Adding strictly correlated electrons to 5 sites of a simple cubic lattice

A finite lattice model has any number of electrons, at most two per site. The sites are A (1,0,0), B (0,0,1), C (1,0,1), D (2,0,1), E (2,1,1). The Coulomb pair energy 120/r is rounded to w = 120, 85, 69, 60, 54 at squared distances r² = 1, 2, 3, 4, 5. A pair on one site has w = 240. For 0 ≤ x ≤ 1 the mean occupations are ρ = A 0.5 + x, B 0.6 + x, C 0.9, D 1.1, E x. A plan is a mixture of configurations (lists of occupied sites) with these means, and V(x) is the least mean repulsion of any plan.

The pair energies are
    A   B   C   D   E
A 240  85 120  85  69
B     240 120  60  54
C         240 120  85
D             240 120
E                 240

Lower bounds. For a potential u on the sites, let c be the least of repulsion minus summed u over the 243 configurations. Averaging over a plan gives V(x) ≥ c + Σ u_i ρ_i(x), a line of slope u_A + u_B + u_E. Each u below is optimal at the stated x, and a configuration that attains c is in brackets.
1. At x = 0, u = (290, 265, 376, 401, 259) has c = 590 − 1332 = −742 (ABCD) and Σuρ = 1083.5 + 814x, so V ≥ 341.5 + 814x.
2. At x = 1, u = (649, 609, 650, 650, 486) has c = 2126 − 4302 = −2176 (AABBDDE) and Σuρ = 1989.9 + 1744x, so V ≥ −186.1 + 1744x.
3. Lines 1 and 2 cross at x ≈ 0.57, where u = (530, 505, 515, 480, 328) has c = 1110 − 2550 = −1440 (AABBD) and Σuρ = 1559.5 + 1363x, so V ≥ 119.5 + 1363x.
4. Lines 1 and 3 cross at x ≈ 0.40, where u = (359, 445, 451, 476, 328) has c = 1060 − 2201 = −1141 (ABBDD) and Σuρ = 1376 + 1132x, so V ≥ 235 + 1132x.
5. Lines 2 and 3 cross at x ≈ 0.80, where u = (599, 559, 600, 561, 397) has c = 1640 − 3438 = −1798 (AABBDD) and Σuρ = 1792 + 1555x, so V ≥ −6 + 1555x.
6. Lines 1 and 4 cross at x ≈ 0.33, where u = (359, 319, 445, 470, 328) has c = 918 − 1921 = −1003 (ABCDE) and Σuρ = 1288.4 + 1006x, so V ≥ 285.4 + 1006x.
7. Lines 3 and 5 cross at x ≈ 0.65, where u = (580, 555, 577, 542, 378) has c = 1640 − 3354 = −1714 (AABBDD) and Σuρ = 1738.5 + 1513x, so V ≥ 24.5 + 1513x.
8. Lines 2 and 5 cross at x ≈ 0.95, where u = (599, 559, 600, 600, 436) has c = 1640 − 3516 = −1876 (AABBDD) and Σuρ = 1834.9 + 1594x, so V ≥ −41.1 + 1594x.
9. Lines 1 and 6 cross at x ≈ 0.29, where u = (305, 265, 391, 416, 274) has c = 590 − 1377 = −787 (ABCD) and Σuρ = 1121 + 844x, so V ≥ 334 + 844x.
10. Lines 5 and 7 cross at x ≈ 0.73, where u = (584, 559, 585, 546, 382) has c = 1640 − 3378 = −1738 (AABBDD) and Σuρ = 1754.5 + 1525x, so V ≥ 16.5 + 1525x.

Upper bounds. At both ends, and wherever the highest line changes, a plan attains it:
x = 0: 0.5 BCD + 0.4 ACD + 0.1 ABDD costs 0.5·300 + 0.4·325 + 0.1·615 = 341.5.
Lines 1 and 9, x = 7.5/30 = 0.25: 0.5 ABCD + 0.25 BCDE + 0.15 ACD + 0.1 ABDD costs 0.5·590 + 0.25·559 + 0.15·325 + 0.1·615 = 545.
Lines 9 and 6, x = 48.6/162 = 0.3: 0.6 ABCD + 0.2 BCDE + 0.1 ABDD + 0.1 ACDE costs 0.6·590 + 0.2·559 + 0.1·615 + 0.1·599 = 587.2.
Lines 6 and 4, x = 50.4/126 = 0.4: 0.5 ABCD + 0.3 ABCDE + 0.1 ABDD + 0.1 BCDE costs 0.5·590 + 0.3·918 + 0.1·615 + 0.1·559 = 687.8.
Lines 4 and 3, x = 115.5/231 = 0.5: 0.5 ABCDE + 0.4 ABCD + 0.1 ABBDD costs 0.5·918 + 0.4·590 + 0.1·1060 = 801.
Lines 3 and 7, x = 95/150 = 19/30: 19/30 ABCDE + 2/15 AABCD + 2/15 ABBCD + 0.1 ABBDD costs (19/30)·918 + (2/15)·1120 + (2/15)·1095 + 0.1·1060 = 14741/15.
Lines 7 and 10, x = 8/12 = 2/3: 2/3 ABCDE + 1/6 ABBCD + 0.1 AABBDD + 1/15 AABCD costs (2/3)·918 + (1/6)·1095 + 0.1·1640 + (1/15)·1120 = 6199/6.
Lines 10 and 5, x = 22.5/30 = 0.75: 0.5 ABCDE + 0.25 ABBCDE + 0.15 AABCD + 0.1 AABBDD costs 0.5·918 + 0.25·1477 + 0.15·1120 + 0.1·1640 = 1160.25.
Lines 5 and 8, x = 35.1/39 = 0.9: 0.4 ABBCDE + 0.3 AABCDE + 0.2 ABCDE + 0.1 AABBDD costs 0.4·1477 + 0.3·1517 + 0.2·918 + 0.1·1640 = 1393.5.
Lines 8 and 2, x = 145/150 = 29/30: 7/15 ABBCDE + 13/30 AABCDE + 1/15 ABBDDE + 1/30 AABBDD costs (7/15)·1477 + (13/30)·1517 + (1/15)·1477 + (1/30)·1640 = 44993/30.
x = 1: 0.5 ABBCDE + 0.4 AABCDE + 0.1 AABBDDE costs 0.5·1477 + 0.4·1517 + 0.1·2126 = 1557.9.
Mixing neighbouring plans attains it in between, so V is exact throughout. Its greatest sag below its end-to-end chord is 148.7, and relative to that the largest gap was 60% with 2 lines, 19% with 3 or 4, 5.5% with 5, 2.0% with 6, 1.4% with 7, 0.85% with 8 and 0.48% with 9.

At a kink two potentials are optimal, so their difference stops a combination of counts n from fluctuating:
x | slope | in every optimal plan
0.25 | 814 → 844 | n(ACDE) = 3
0.3 | 844 → 1006 | n(ABCDE) = 4
0.4 | 1006 → 1132 | 21n(B) + n(CD) = 23
0.5 | 1132 → 1363 | 171n(A) + 64n(C) + 60n(B) + 4n(D) = 299, and also n(A) = 1
19/30 | 1363 → 1513 | 31n(CD) + 25n(ABE) = 137
2/3 | 1513 → 1525 | 2n(C) + n(ABDE) = 6
0.75 | 1525 → 1555 | n(ACDE) = 4
0.9 | 1555 → 1594 | n(DE) = 2
29/30 | 1594 → 1744 | n(ABCDE) = 6
For any bias b between 1132 and 1363, V(x) − bx is least at x = 0.5. Of the slope's overall rise of 930, the kinks where the total number is sharp carry 162 at x = 0.3 (four electrons), 150 at x = 19/30 (five electrons) and 150 at x = 29/30 (six electrons).